Two-sided bounds on the π ionization energies of cyclopropenone

Cyclopropenone, C₃H₂O, is the planar ring C(O)–CH–CH, numbered 1 to 3 in that order, with O4 on C1. The ring atoms lie on a circle in the yz plane, with z pointing from its centre to C1 and numbers increasing from +z towards +y, and outside bonds are radial. Its bonds, and their symmetric copies, are C1–C2 = 1.44, C2–C3 = 1.35, C1–O4 = 1.20 and C–H = 1.09 Å. Ĥ is the Coulomb Hamiltonian of 4 π electrons (24 more are frozen) in 4 orbitals: π₁² π₂² of Hartree–Fock (RHF) in cc-pVDZ, and the 2 virtual π combinations closest to the STO-3G space. Its rounded integrals define a finite-basis problem, not the continuum one. Energies are in eV, with totals counted from E(RHF) = −189.548 Eh. The Fock levels are π₁ −15.65 (38% on C1), π₂ −11.25 (42% on O4), π₃ 6.27 (50% each on C2 and C3) and π₄ 8.35 (62% on C1). Percentages are uncertified weights of orbitals on atoms and, below, of vectors in excitations i → a of the RHF determinant (only the largest are listed).

ψ is the lowest of 12 ¹A₁ states (in C₂v). Bound the vertical ionization energies I₁ ≤ I₂ ≤ …, counted within each symmetry, to ²B₁ states of C₃H₂O⁺ in the same orbitals, with trial spaces of up to n + 1 holes and n particles (1h, 2h1p, …) and sharp floors under higher levels. Bounds are rounded outwards. Widths are taken from the printed bounds; other table entries, intermediate steps and diagnostics use unrounded values.

As exceptions, the intervals for I + ε and comparisons between bounds come from the printed numbers. In the tables, the Ritz value θ₁ is an upper bound, and so is rounded up.

A converged Temple bound fixes ψ's energy at −1.0286. Counted from there, Ritz values θ_j are upper bounds on I_j. Let W be the Gram matrix of their residuals, with W₁₁ = σ₁². Let β_m be level m + 1, rounded down after an untimed diagonalization and proved by a Cholesky factorization, so that I_(m+1) ≥ β_m. If θ_m < β_m, the eigenvalues of the m×m matrix θ_j δ_jk − W_jk/√((β_m − θ_j)(β_m − θ_k)) are lower bounds on I₁ to I_m (Lehmann; Temple for m = 1).

²B₁ has 11 states, beginning with 92% π₂ hole, 81% π₁ hole, 57% π₂² → π₄ and 79% π₁ π₂ → π₄, and β₁ = 14.82, β₂ = 22.06 and β₃ = 27.05. The bare π₂ hole has θ = 11.254 + 1.029, and 50% of its variance is from 2h1p terms; its largest part is 44% π₁ π₂ → π₄. At 2h1p, θ₁ = 11.475, θ₂ = 15.379, W₁₁ = 14.05, W₂₂ = 12.65 and |W₁₂| = 3.118. Temple gives I₁ ≥ 11.475 − 14.05/(14.82 − 11.475) ≈ 7.27. For m = 2 the diagonal is 11.475 − 14.05/10.585 = 10.15 and 15.379 − 12.65/6.681 = 13.49, and the coupling 3.118/√(10.585×6.681) = 0.371, so I₁ ≥ 10.10 and I₂ ≥ 13.52.
space | size | ms | θ₁ | σ₁ | I₁ ≥ (m = 1) | I₁ ≥ (m = 2) | I₁ ≥ (m = 3) | I₂ without β₁
1h | 2 | 0.4 | 12.29 | 5.00 | 2.44 | 9.43 | – | [12.72, 16.68]
2h1p | 6 | 0.5 | 11.48 | 3.75 | 7.27 | 10.10 | 10.52 | [14.29, 15.38]
3h2p | 10 | 0.4 | 10.989 | 0.490 | 10.925 | 10.966 | 10.973 | [14.803, 14.840]
At 2h1p, m = 3 is 4.4 times as tight as Temple.

The best bounds, including those from β, compare with Koopmans' theorem (ε is the Fock level, as rounded) as follows, for the distinct tabulated levels enclosed to within 2 eV:
state | largest part | I | width/I | Koopmans' −ε | I + ε
1 ²B₁ | 92% π₂ hole | [10.973, 10.989] | 0.15% | 11.25 | [−0.277, −0.261]
2 ²B₁ | 81% π₁ hole | [14.82, 14.840] | 0.13% | 15.65 | [−0.830, −0.810]